The magnetization curve of a spin-½ Heisenberg strip with four sites, one triangle, one square and one pendant spin per cell

Each cell n ∈ ℤ has spins aₙ, bₙ, cₙ and dₙ of length ½ (ħ = 1), and

H = H₀ − h Sᶻ_total, with H₀ = Σₙ [0.5 (aₙ·bₙ + aₙ·cₙ + cₙ·aₙ₊₁) + aₙ·dₙ + dₙ·aₙ₊₁ + cₙ·cₙ₊₁].

Bound M, the ground state's Sᶻ per cell, for h ≥ 0.

Bounds on energies, M and h are rounded outwards (lower ones down, upper ones up). Widths come from the printed bounds.

Let e(h) be the ground-state energy per cell. At h = 1.8, the translates of

K = 0.5 a₂·b₂ + 0.5 a₂·c₂ + 0.5 c₁·a₂ + a₂·d₂ + d₁·a₂ + c₁·c₂ − 1.8 aᶻ₂ − 1.8 bᶻ₂ − 0.9 cᶻ₁ − 0.9 cᶻ₂ − 0.9 dᶻ₁ − 0.9 dᶻ₂

add up to H. The lowest sectors of K begin at −2.371 for total Sᶻ = 0 (20 states), −3.077 for 1 (15), −3.062 for 2 (6) and −2.475 for 3 (1). So e(1.8) ≥ −3.077.

Below, L ≤ e comes in the same way from clusters of up to ten spins, with the best added operator that cancels between translates. These are separate certificates, which are not printed, and L(1.8) = −2.92 improves on the bound from K. A matrix-product state with ⟨H₀⟩ ≤ ε and magnetization m (both rounded safely) gives e ≤ U = ε − hm, rounded up. Reversing all spins shows that M ≥ 0 for h > 0. A ground state at h is a trial state at h′, so (h′ − h)M ≤ U(h) − L(h′), and the best h′ on each side gives the last column. A cluster certificate proves M = 2 for h > 2.547.

h | ε | m | U | L | proved M
0 | −1.4558 | 0.5328 | −1.4558 | −1.534 | within ±0.72
0.2 | −1.4525 | 0.5663 | −1.5657 | −1.642 | 0.15 to 0.77
0.4 | −1.4422 | 0.6004 | −1.6823 | −1.763 | 0.37 to 0.82
0.6 | −1.4235 | 0.6377 | −1.8061 | −1.892 | 0.45 to 0.89
0.8 | −1.394 | 0.6798 | −1.9378 | −2.029 | 0.50 to 0.97
1 | −1.3488 | 0.7298 | −2.0786 | −2.174 | 0.54 to 1.06
1.2 | −1.1917 | 0.8694 | −2.2349 | −2.338 | 0.59 to 1.15
1.4 | −1.0246 | 1 | −2.4246 | −2.516 | 0.66 to 1.23
1.6 | −0.9475 | 1.0487 | −2.6254 | −2.709 | 0.75 to 1.34
1.8 | −0.6854 | 1.2034 | −2.8515 | −2.92 | 0.85 to 1.44
2 | −0.3895 | 1.3589 | −3.1073 | −3.158 | 0.99 to 1.58
2.2 | −0.0948 | 1.5 | −3.3948 | −3.426 | 1.18 to 1.71
2.4 | 0.2814 | 1.6624 | −3.7083 | −3.739 | 1.41 to 1.84
2.6 | 1.125 | 2 | −4.075 | −4.075 | 2

The trial magnetization rises at every step of this grid until it saturates.

At h = 1.2, the rows 0.2 and 1.8 give (−1.642 + 2.2349)/1 ≤ M ≤ (−2.2349 + 2.92)/0.6. That interval depends on the cluster (a run of sites in the order a₁, b₁, c₁, d₁, a₂, …) as follows.

best of up to three clusters of each length, by the sum of both L | L(0.2) | L(1.8) | M(1.2) | width, as a part of saturation | time
c₁…d₂ | −1.959 | −3.077 | 0.27 to 1.41 | 57% | 0.1 s
c₁…a₃ | −1.913 | −3.002 | 0.32 to 1.28 | 48% | 0.3 s
a₁…d₂ | −1.906 | −3.001 | 0.32 to 1.28 | 48% | 0.6 s
c₁…c₃ | −1.679 | −2.946 | 0.55 to 1.19 | 32% | 2 s
first table (up to 10 spins) | −1.642 | −2.92 | 0.59 to 1.15 | 28% | 7 s

The rounded table can't prove an exactly flat plateau, but it limits how wide one can be. A state of magnetization M has ⟨H₀⟩ ≥ L + hM for every row of the first table. To be a ground state it must lie at or below every trial energy, which is possible only between the fields listed here for chosen values of M.

M | ⟨H₀⟩ ≥ | lowest h | highest h
0 | −1.534 | 0 | (−1.4525 + 1.534)/0.5663 ≤ 0.15
1 | −1.109 | (−1.109 + 1.394)/(1 − 0.6798) ≥ 0.89 | (−0.3895 + 1.109)/(1.3589 − 1) ≤ 2.01